Raising a 2-RDM bound without knowing the answer: 7 electrons in 8 orbitals of H₂B···F···H with F 2.61 Å from B and 0.98 Å from H5

The reacting complex H₂B···F···H, with F 2.61 Å from B and 0.98 Å from H5, in a straight line. Bond lengths in Å: B–H3, B–H4 1.16. We keep 7 electrons in 8 localized ROHF/def2-SVP orbitals of the doublet, and freeze the other 10. Filled in the mean field: 1 = σ(F–H5), 2 = σ(B–H3), 3 = σ(B–H4). Half filled: 4 = sp(B). Empty: 5 = p(B), 6 = σ*(F–H5), 7 = σ*(B–H3), 8 = σ*(B–H4).

H = Σ h_pq E_pq + ½ Σ (pq|rs)(E_pq E_rs − δ_qr E_ps), where E_pq = a_p†a_q + b_p†b_q, and a and b annihilate up and down electrons. Our bounds are for this finite model, defined by these rounded integrals, with h_pq = h_qp, (pq|rs) = (qp|rs) = (rs|pq) and all others zero. Repulsion integrals under 15 were replaced by their mean field. All energies are in millihartree.
h11 = −2789, h22 = −2525, h33 = −2525, h44 = −2205, h55 = −2170, h66 = −1584, h77 = −1756, h88 = −1756, h12 = 2, h13 = 2, h14 = −9, h16 = −234, h23 = −88, h24 = −6, h27 = −142, h28 = −50, h34 = −6, h37 = −50, h38 = −142, h46 = −49, h47 = 14, h48 = 14, h67 = −9, h68 = −9, h78 = −4
(11|11) = 916, (11|22) = 149, (11|33) = 149, (11|44) = 211, (11|55) = 168, (11|66) = 711, (11|77) = 154, (11|88) = 154, (22|22) = 639, (22|33) = 324, (22|44) = 378, (22|55) = 410, (22|66) = 142, (22|77) = 580, (22|88) = 361, (33|33) = 639, (33|44) = 378, (33|55) = 410, (33|66) = 142, (33|77) = 361, (33|88) = 580, (44|44) = 514, (44|55) = 430, (44|66) = 197, (44|77) = 398, (44|88) = 398, (55|55) = 481, (55|66) = 159, (55|77) = 419, (55|88) = 419, (66|66) = 657, (66|77) = 147, (66|88) = 147, (77|77) = 577, (77|88) = 388, (88|88) = 577
(16|16) = 185, (24|24) = 29, (25|25) = 37, (27|27) = 128, (28|28) = 20, (34|34) = 29, (35|35) = 37, (37|37) = 20, (38|38) = 128, (45|45) = 41, (47|47) = 33, (48|48) = 33, (57|57) = 29, (58|58) = 29, (78|78) = 22
(11|14) = 25, (11|16) = 145, (11|46) = −26, (22|16) = 15, (22|24) = −28, (22|27) = −46, (22|37) = 33, (22|38) = 62, (22|46) = 25, (22|47) = 42, (22|48) = −46, (33|16) = 15, (33|27) = 62, (33|28) = 33, (33|34) = −28, (33|38) = −46, (33|46) = 25, (33|47) = −46, (33|48) = 42, (44|14) = −16, (44|16) = 29, (44|24) = 35, (44|27) = 64, (44|28) = −15, (44|34) = 35, (44|37) = −15, (44|38) = 64, (44|46) = 32, (44|78) = −31, (55|16) = 19, (55|27) = 71, (55|38) = 71, (55|46) = 29, (66|14) = 24, (66|16) = 30, (66|46) = −29, (77|16) = 16, (77|24) = −25, (77|27) = −43, (77|37) = 24, (77|38) = 67, (77|46) = 27, (77|47) = 28, (77|48) = −30, (88|16) = 16, (88|27) = 67, (88|28) = 24, (88|34) = −25, (88|38) = −43, (88|46) = 27, (88|47) = −30, (88|48) = 28
(24|27) = 27, (24|28) = −17, (24|78) = −16, (25|35) = 20, (25|45) = 19, (25|57) = 29, (25|58) = 16, (27|38) = 18, (27|47) = −24, (28|78) = 16, (34|37) = −17, (34|38) = 27, (34|78) = −16, (35|45) = 19, (35|57) = 16, (35|58) = 29, (37|78) = 16, (38|48) = −24, (47|48) = −19

We want a good lower bound on the energy E of the lowest doublet, and will compare with a trial state only at the end. The variational 2-RDM (two-electron reduced density matrix) lower bound, or bootstrap, is a semidefinite program. Its unknowns are the one- and two-body moments (expectation values), and it minimizes ⟨H⟩ under conditions that the true state meets. The moments that it finds, the minimizer, need not be those of any state. They can be taken real, and averaged over spin rotations and the changes of orbitals' signs that leave H unchanged. For an open shell, averaging over rotations makes the program smaller but the bound weaker. We start with the sum rules ⟨N⟩ = 7, ⟨E_pq N⟩ = 7⟨E_pq⟩ and ⟨S²⟩ = ¾, and with ⟨O†O⟩ ≥ 0 for every O that removes two electrons (the P condition), adds two (Q) or moves one (G). At each step we try further conditions, going on to larger ones, up to a limit, if none gains much. We shortlist them by their results, and from that list keep the cheapest that gains at least two thirds as much as the best.

For orbital 1, say, α1 = a1†a1, β1 = b1†b1, α1′ = 1 − α1, n1 = E11, m1 = 2 − n1, q1 = n1 − 1, S1 is its spin, and s1 projects on single occupation. Numbers are computed in floating point unless they are called proved. Proved bounds are rounded outwards. Unproved energies and gains can be off by 1 in their last digit, as we round them so that they add up. Working uses the printed numbers, an expectation value given without working uses the unrounded moments, and a 0 may be a small number rounded.

Step 1. P, Q and G give −11378.990. We show a few of the moments, rounded, in units of 10⁻⁴.
moment | meaning | minimizer
n5 | electrons in p(B) | 655
q4 | excess electrons in sp(B) | −499
m2 | holes in σ(B–H3) | 281
q4n5 | excess electrons in sp(B) times electrons in p(B) | −494
m2n5 | holes in σ(B–H3) times electrons in p(B) | 440
m3n5 | holes in σ(B–H4) times electrons in p(B) | 440
S1·S4 | spin correlation of σ(F–H5) and sp(B) | −42
S4·S5 | spin correlation of sp(B) and p(B) | 34
S5·S7 | spin correlation of p(B) and σ*(B–H3) | 19
E61² | a pair from σ(F–H5) to σ*(F–H5) | −1816
E72² | a pair from σ(B–H3) to σ*(B–H3) | −1751
E83² | a pair from σ(B–H4) to σ*(B–H4) | −1751

Erdahl's T1 condition is ⟨O†O + OO†⟩ ≥ 0 for any sum O of products of three annihilators. The three-body terms cancel. T2 is like T1, but for products of a creator followed by two annihilators. The negative eigenvalues of the whole T1 matrix, over spin orbitals, add up to −2362 in those units, with most weight on products of the orbitals 257 (9%), 358 (9%), 146 (9%) and 245 (7%). Those of T2 add up to −8978, led by 2†25 (4%), 3†35 (4%), 2†38 (3%) and 3†27 (3%).

To find the numbered tests, we scan thousands of simple inequalities at the minimizer, and pick a few that it breaks, favouring short ones with a large estimated gain.

(1) X = β5 + α7 − α2′ takes integer values, so X(X − 1) ≥ 0.
⟨½X(X − 1)⟩ = ⟨α2′ − α2′β5 − α2′α7 + β5α7⟩ = 140 − 114 − 98 + 50 = −22, which is impossible.

(2) While p(B) holds one electron, the other orbitals have spin 0 or 1, to make ½ in all. Then S5·S = ½(S² + S5² − (S − S5)²) is ¾ or −¼. So S5·S ≤ ¾ s5.
⟨S5·S⟩ = ⟨¾ s5 + S1·S5 + S2·S5 + S3·S5 + S4·S5 + S5·S6 + S5·S7 + S5·S8⟩ = ¾(377) + 2 + 11 + 11 + 34 + 11 + 19 + 19 ≈ 390
⟨¾ s5 − S5·S⟩ = ¾(377) − 390 ≈ −107, which is impossible.

(3) The spin of p(B) can couple to σ*(B–H3) only while that holds one electron, and S5·S7 is −¾ in a singlet and ¼ in a triplet. So S5·S7 ≤ ¼ s7.
⟨¼ s7 − S5·S7⟩ = ¼(8) − 19 = −17, which is impossible.

T2′ extends T2 by letting each of its two squares add its own single annihilators, on any of the same orbitals, to O. Braces limit O to some orbitals. Three sets in braces give the orbitals for each of O's three factors. Doublet or quartet limits O to that spin. We can ask that a few orbitals have a positive reduced density matrix, with only the electron numbers and spins that the other orbitals can complete. Its higher moments are new unknowns, shared with any other condition on those orbitals. Occupation probabilities are only the diagonal of a density matrix: each pattern of up and down electrons on the orbitals gets a nonnegative probability.
A condition's cost is its number of Lagrange multipliers: one for an equation or inequality, and r(r + 1)/2 for each spin block with r rows, which makes 6304 for P, Q and G. Its least eigenvalue is that of its matrix at the current minimizer, in the moments' units, with a row for each distinct product of operators. Its gain is the rise in the bound when we add it and solve again. A density matrix has a row for each allowed state. Higher moments are chosen to make the least eigenvalue as large as possible, even where kept conditions share them.
To search for good orbitals for a type of condition, we estimate the gains of many choices, solve with up to three of the most promising, and list the best. Other candidates may just take the orbitals of a numbered test. In all we solve with 17 conditions, and list 11.
condition | cost | least eigenvalue | gain
(2) alone | 1 | – | 0.279
(3) alone | 1 | – | 0.062
(1) alone | 1 | – | 0.126
(2) for every choice of orbitals | 8 | – | 0.521
density matrix of {5,7} | 15 | −8.5 | 0.062
occupation probabilities of {2,4,8} | 36 | −0.26 | 0.003
T2′ on {1,4} | 81 | −30 | 0.371
T1 on {2,4,5,7} | 220 | −50 | 1.109
T2 on {2,3,4,8}†{8}{2,3,4} | 378 | −24 | 0.724
quartet T2 on {2,3,4,7,8} | 1275 | −58 | 3.169
T1 on {2,5,8}{3,5,7}{2,3,4,5} | 1299 | −58 | 3.014
We keep quartet T2 on {2,3,4,7,8}, and the bound rises to −11375.821.

Step 2. From here on we mostly pick moments that have changed a lot, or that a test below depends on.
moment | meaning | last minimizer | minimizer
m2m3 | holes in σ(B–H3) times holes in σ(B–H4) | 301 | 189
S4·S6 | spin correlation of sp(B) and σ*(F–H5) | −14 | −95
S4·S7 | spin correlation of sp(B) and σ*(B–H3) | 4 | 14
S4·S8 | spin correlation of sp(B) and σ*(B–H4) | 4 | 14
E61² | a pair from σ(F–H5) to σ*(F–H5) | −1816 | −1833

The negative eigenvalues of T1 add up to −1767, led by 146 (19%), 257 (7%), 358 (7%) and 245 (5%). Those of T2 add up to −7020, led by 4†16 (4%), 1†14 (4%), 6†46 (4%) and 2†25 (2%).

(4) Let T = S7 + S8, the spin of σ*(B–H3) and σ*(B–H4), and R = S − T. They must couple to spin ½, so T·S = ½(S² + T² − R²) is 0 if T² = 0, and otherwise has these ranges: T² = ¾, −¼ to ¾; T² = 2, −½ to 1. So T² − T·S ≥ 0.
⟨T·R⟩ = ⟨S1·S7 + S2·S7 + S3·S7 + S4·S7 + S5·S7 + S6·S7 + S1·S8 + S2·S8 + S3·S8 + S4·S8 + S5·S8 + S6·S8⟩ = −1 + 1 + 8 + 14 + 18 + 1 + (−1) + 8 + 1 + 14 + 18 + 1 = 82
With T·S = T² + T·R, ⟨T² − T·S⟩ = ⟨−T·R⟩ = −82, which is impossible.

(5) Let T = S1 + S4 + S6, the spin of σ(F–H5), sp(B) and σ*(F–H5), and X = s4 − s1 − s6. If just 4 is singly occupied, X = 1 and a spin is left over, so T² ≥ ¾. Otherwise X ≤ 0. So T² ≥ ¾X.
⟨T² − ¾X⟩ = ⟨(3/2) s1 + (3/2) s6 + 2 S1·S4 + 2 S1·S6 + 2 S4·S6⟩ = (3/2)(3) + (3/2)(6) + 2(−61) + 2(−1) + 2(−95) = −300.5, which is impossible.

(6) The spin of σ*(F–H5) can't pair fully with σ(B–H3) and sp(B) at once. They have spin j ≤ 1, and its product with a spin ½ is at least −(j + 1)/2. So S6·(S2 + S4) ≥ −s6.
⟨s6 + S2·S6 + S4·S6⟩ = 6 + 3 + (−95) = −86, which is impossible.

We solve with 21 conditions, and list 12. From a long list like this one we also drop some at random, but never the best of all.
condition | cost | least eigenvalue | gain
(4) alone | 1 | – | 0.339
(4) for every choice of orbitals | 28 | – | 0.566
occupation probabilities of {1,4,6} | 36 | −3.8 | 0.541
density matrix of {2,4,6} | 105 | −4.0 | 0.151
(5) for every choice of orbitals | 168 | – | 0.442
(6) for every choice of orbitals | 168 | – | 0.518
T1 on {1,3,4,5,6} | 875 | −59 | 1.068
T2 on {1,2,3,4,6}†{1,6}{4,5} | 1030 | −61 | 0.771
T2′ on {1,2,3,4,6}†{1,4}{4,6} | 1155 | −61 | 1.134
T1 on {5,6}{2,4,8}{1,3,4,7,8} | 1678 | −61 | 1.403
T1 on {2,3,4,5,7,8} | 2695 | −47 | 3.273
T1 on {2,5,6}{1,2,3,4}{4,5,7,8} | 4152 | −61 | 1.868
We keep T1 on {2,3,4,5,7,8}, and the bound rises to −11372.548.

Step 3.
moment | meaning | last minimizer | minimizer
m1 | holes in σ(F–H5) | 173 | 167
s4 | sp(B) singly occupied | 9531 | 9702
S1·S5 | spin correlation of σ(F–H5) and p(B) | −7 | 1
S4·S6 | spin correlation of sp(B) and σ*(F–H5) | −95 | −2
E32 | an electron from σ(B–H3) to σ(B–H4) | 6 | 16

The negative eigenvalues of T1 add up to −960, led by 146 (22%), 145 (10%), 156 (4%) and 126 (4%). Those of T2 add up to −4426, led by 1†14 (6%), 4†16 (4%), 5†16 (3%) and 1†15 (3%).

(7) W = 2 S1·S4 + S1·S5 vanishes unless σ(F–H5) has an unpaired electron. If only orbital 4 has one too, W ≥ −3/2, and if only 5 has, W ≥ −¾. If both have, W is ¾ in the quartet and −¾ ± ½√3 in the doublets. So, rounding down, W ≥ −(13/8) s1.
⟨(13/8) s1 + 2 S1·S4 + S1·S5⟩ = (13/8)(2) + 2(−46) + 1 ≈ −88, which is impossible.

We solve with 19 conditions, and list 12.
condition | cost | least eigenvalue | gain
(7) alone | 1 | – | 0.073
occupation probabilities of {1,4,6} | 36 | −1.8 | 0.168
T1 on {1,4}{4,5,6}{4,5,6} | 130 | −29 | 0.505
density matrix of {2,3,4,5} | 944 | −0.73 | 1.420
T2 on {1,2,3,4,5,6,8}†{1}{1,4,5,6} | 1456 | −43 | 0.553
T2′ on {1,4,5,6}†{4,5,6}{1,4,5,6} | 2646 | −63 | 0.638
quartet T2 on {1,2,4,5,6,7} | 4095 | −41 | 0.335
T1 on {2,5,6}{1,2,3,4}{4,5,7,8} | 4152 | −32 | 0.512
T1 on {1,2,3,4,5,6,7} | 6958 | −38 | 0.592
all of T1 | 15792 | −41 | 0.662
T2 on {1,2,3,4,5,6,7,8}†{4,5,6}{1,2,3,4,5,6} | 28092 | −53 | 0.922
T2′ on {2,3,4,5,7,8} | 30201 | −82 | 2.548
We keep T2′ on {2,3,4,5,7,8}, and the bound rises to −11370.000.

Step 4.
moment | meaning | last minimizer | minimizer
m1 | holes in σ(F–H5) | 167 | 165
n5 | electrons in p(B) | 425 | 166
q4 | excess electrons in sp(B) | −279 | −75
E87 | an electron from σ*(B–H3) to σ*(B–H4) | −6 | −3
E83E27 | electrons from σ(B–H4) to σ*(B–H4) and from σ*(B–H3) to σ(B–H3) | 69 | 51

The negative eigenvalues of T1 add up to −537, led by 146 (22%), 145 (8%), 167 (6%) and 168 (6%). Those of T2 add up to −2461, led by 1†14 (6%), 4†16 (6%), 6†15 (3%) and 5†16 (3%).

(8) The spin of σ(F–H5) can't pair fully with σ(B–H3) and sp(B) at once. They have spin j ≤ 1. So S1·(S2 + S4) ≥ −s1.
⟨s1 + S1·S2 + S1·S4⟩ = 2 + 0 + (−32) = −30, which is impossible.

We solve with 9 conditions, and list 6.
condition | cost | least eigenvalue | gain
(8) alone | 1 | – | 0.024
occupation probabilities of {1,4,6} | 36 | −1.3 | 0.096
density matrix of {1,2,4} | 105 | −2.3 | 0.198
T1 on {1,2,4,5,6,7,8} | 6958 | −33 | 0.357
T2 on {1,2,3,4,5,6,7}†{1,4,6}{1,2,4,5,6} | 12894 | −67 | 0.402
all of T1 | 15792 | −35 | 0.364
We keep T1 on {1,2,4,5,6,7,8}, and the bound rises to −11369.643.

We stop here, as the conditions' gains have become small next to their total so far.

How much is still missing? The bound has risen by 9.347, while the sum of T2's negative eigenvalues, in units of 10⁻³, has gone from −898 to −112. But that sum can't see what T2 itself misses, so a small one doesn't mean a small gap. To know, we need an upper bound.
A configuration lists the number of electrons in each orbital. The upper bound comes from a trial state, here the lowest doublet eigenvector, at −11369.407. Its main configurations, with their weights rounded down, are 22210000 97.2%, 02210200 0.78%, 20210020 0.58%, 22010002 0.58%, 22102000 0.11%, 21202000 0.11%. So the gap was 9.583 and is now 0.236, with 98% of it closed.

These four additions cost 41129. Leaving out each addition in turn would lose 0.000, 0.016, 2.329 and 0.357. So quartet T2 on {2,3,4,7,8} could now be dropped. For comparison, P, Q and G would leave 3.564 with all of T1 at a cost of 15792, or 0.163 with all of T2′ at a cost of 164856.

For the member of the multiplet with Sz = S, which S₊ annihilates, instead of the average over rotations, P, Q and G alone would cost 18200 and leave an energy gap of 4.178.

For the conditions that we kept, the Lagrange multipliers write H as a constant plus terms with nonnegative expectation values (a sum-of-squares certificate, too long to print). Rounding them and the trial state, checking in exact arithmetic and rounding the result outwards proves −11369.644 ≤ E ≤ −11369.406.
Evaluating the certificate in the trial state shows where the remaining gap is, rounded so as to add up: 0.009 in P, 0.009 in Q, 0.027 in G, 0.005 in T1 on {2,3,4,5,7,8}, 0.135 in T2′ on {2,3,4,5,7,8} and 0.051 in T1 on {1,2,4,5,6,7,8}. The other condition has under 0.001.